Bounds along a uniform stretch of BBe⁷⁺

Two electrons move in the continuum around fixed nuclei: B and Be are a distance R apart. In atomic units Ĥ = h₁ + h₂ + 1/r₁₂ + 20/R, with h = −∇²/2 − 5/r_B − 4/r_Be, and the last term of Ĥ is the Coulomb energy among the centres. A third electron is also added, with its own h and repulsions. The point group is C∞v, of whose rotations about the z axis only multiples of 45° are used to sort the states. Enclose the lowest singlet, triplet, doublet and quartet at R = 0.4, 0.6 and 1.5, and the two-electron levels between those sizes.

Bounds are rounded outwards (lower ones down, upper ones up), with a²L rounded down and the tangents' coefficients up. Gaps come from the printed numbers.

Certified lower bounds on the lowest few levels of h are:

R | 1σ | 2σ | 3σ | 1π
0.4 | −23.703 | −13.098 | −7.564 | −8.884
0.6 | −19.943 | −13.803 | −6.756 | −8.097
1.5 | −15.205 | −11.377 | −6.312 | −5.798

The electrons' repulsion is positive, so filling those levels gives a lower bound, called bare. Bazley's bound restores part of the repulsion, by the Cauchy–Schwarz inequality 1/r₁₂ ≥ (Q r₁₂ Q)⁻¹ on a set Q of orbital pairs. Correlated Gaussians give the upper bound. If that lies below Bazley's bound ρ on the next level of the same symmetry (or a later one, if several are treated together), their residual, weighted by the inverse kinetic energy, gives a third lower bound (Temple and Lehmann). The lowest singlet has no node and so is totally symmetric, while for other spins the lower bounds are taken over every symmetry and Gaussians are tried in the likeliest. The leading configurations' weights are uncertified. These first tables omit the Coulomb energy among the centres, and give in brackets the gap to the upper bound as a share of the trial function's mean electron repulsion W.

R | lowest singlet found | W | bare | Bazley | ρ | best enclosure
0.4 | ¹Σ⁺ (1σ)² over 99% | 3.002 | −47.406 | −44.517 (7.7%) | −34.16 | [−44.2849983, −44.2849754] (0.00076%)
0.6 | ¹Σ⁺ (1σ)² 98% | 2.529 | −39.886 | −37.391 (7.4%) | −31.35 | [−37.2050833, −37.2050462] (0.0015%)
1.5 | ¹Σ⁺ (1σ)² 98% | 2.772 | −30.410 | −27.739 (12%) | −25.878 | [−27.412880, −27.412669] (0.0076%)

R | lowest triplet found | W | bare | Bazley | ρ | best enclosure
0.4 | ³Σ⁺ 1σ 2σ over 99% | 1.807 | −36.801 | −34.999 (2.6%) | −30.09 | [−34.952433, −34.952213] (0.012%)
0.6 | ³Σ⁺ 1σ 2σ over 99% | 1.520 | −33.746 | −32.231 (2.0%) | −25.637 | [−32.2000785, −32.2000183] (0.0040%)
1.5 | ³Σ⁺ 1σ 2σ over 99% | 0.686 | −26.582 | −25.894 (4.3%) | −20.461 | [−25.8644790, −25.8644603] (0.0027%)

R | lowest doublet found | W | bare | Bazley | ρ | best enclosure
0.4 | ²Σ⁺ | 6.900 | −60.504 | −53.658 (5.7%) | −49.72 | [−53.2916, −53.2638] (0.40%)
0.6 | ²Σ⁺ | 6.041 | −53.689 | −47.738 (5.7%) | −42.11 | [−47.4067, −47.3955] (0.19%)
1.5 | ²Σ⁺ | 4.176 | −41.787 | −37.733 (8.1%) | −34.44 | [−37.39551, −37.39347] (0.049%)

R | lowest quartet found | W | bare | Bazley | ρ | best enclosure
0.4 | ⁴Π | 4.525 | −45.685 | −41.049 (2.4%) | −37.84 | [−40.9684, −40.9396] (0.64%)
0.6 | ⁴Π | 3.984 | −41.843 | −37.771 (2.2%) | −35.13 | [−37.7093, −37.6846] (0.62%)
1.5 | ⁴Σ⁺ | 2.623 | −32.894 | −30.215 (2.6%) | −29.461 | [−30.215, −30.1462] (2.6%)

The other symmetries are above −36.970 at R = 0.6 and above −29.941 at 1.5, so ⁴Π and ⁴Σ⁺ cross between those sizes.

R | triplet − singlet with Bazley's bounds | with the best
0.4 | [9.2859754, 9.564787] | [9.3325424, 9.3327853]
0.6 | [4.9740462, 5.1909817] | [5.0049677, 5.0050650]
1.5 | [1.518669, 1.8745397] | [1.5481900, 1.5484197]

Scaling lengths by R turns R²Ĥ into a kinetic energy plus R times a fixed potential, so for the total energy R²E is concave. At each size a, adding the centres' unrounded energy gives totals L ≤ E ≤ U. Chords of a²L bound R²E from below, and the trial function, of kinetic energy T, gives the tangent a²T + a(U − T)R from above. U is raised by 0.0001, which covers the rounding of T for R ≥ a/2.

a | singlet [L, U] | T | a²L | tangent | halfway to the next size
0.4 | [5.7150, 5.7152] | 25.7922 | 0.9144 | 4.1268 − 8.0308R | E(0.5) ∈ [−1.0, 0.5]
0.6 | [−3.8718, −3.8716] | 21.1921 | −1.3939 | 7.6292 − 15.0382R | E(1.05) ∈ [−15.0, −7.4]
1.5 | [−14.0796, −14.0792] | 21.7984 | −31.6791 | 49.0464 − 53.8164R | —

a | triplet [L, U] | T | a²L | tangent | halfway to the next size
0.4 | [15.0475, 15.0479] | 28.3984 | 2.4076 | 4.5438 − 5.3402R | E(0.5) ∈ [5.6, 7.4]
0.6 | [1.1332, 1.1335] | 25.0538 | 0.4079 | 9.0194 − 14.3521R | E(1.05) ∈ [−12.7, −5.4]
1.5 | [−12.5312, −12.5310] | 20.4623 | −28.1952 | 46.0402 − 49.4899R | —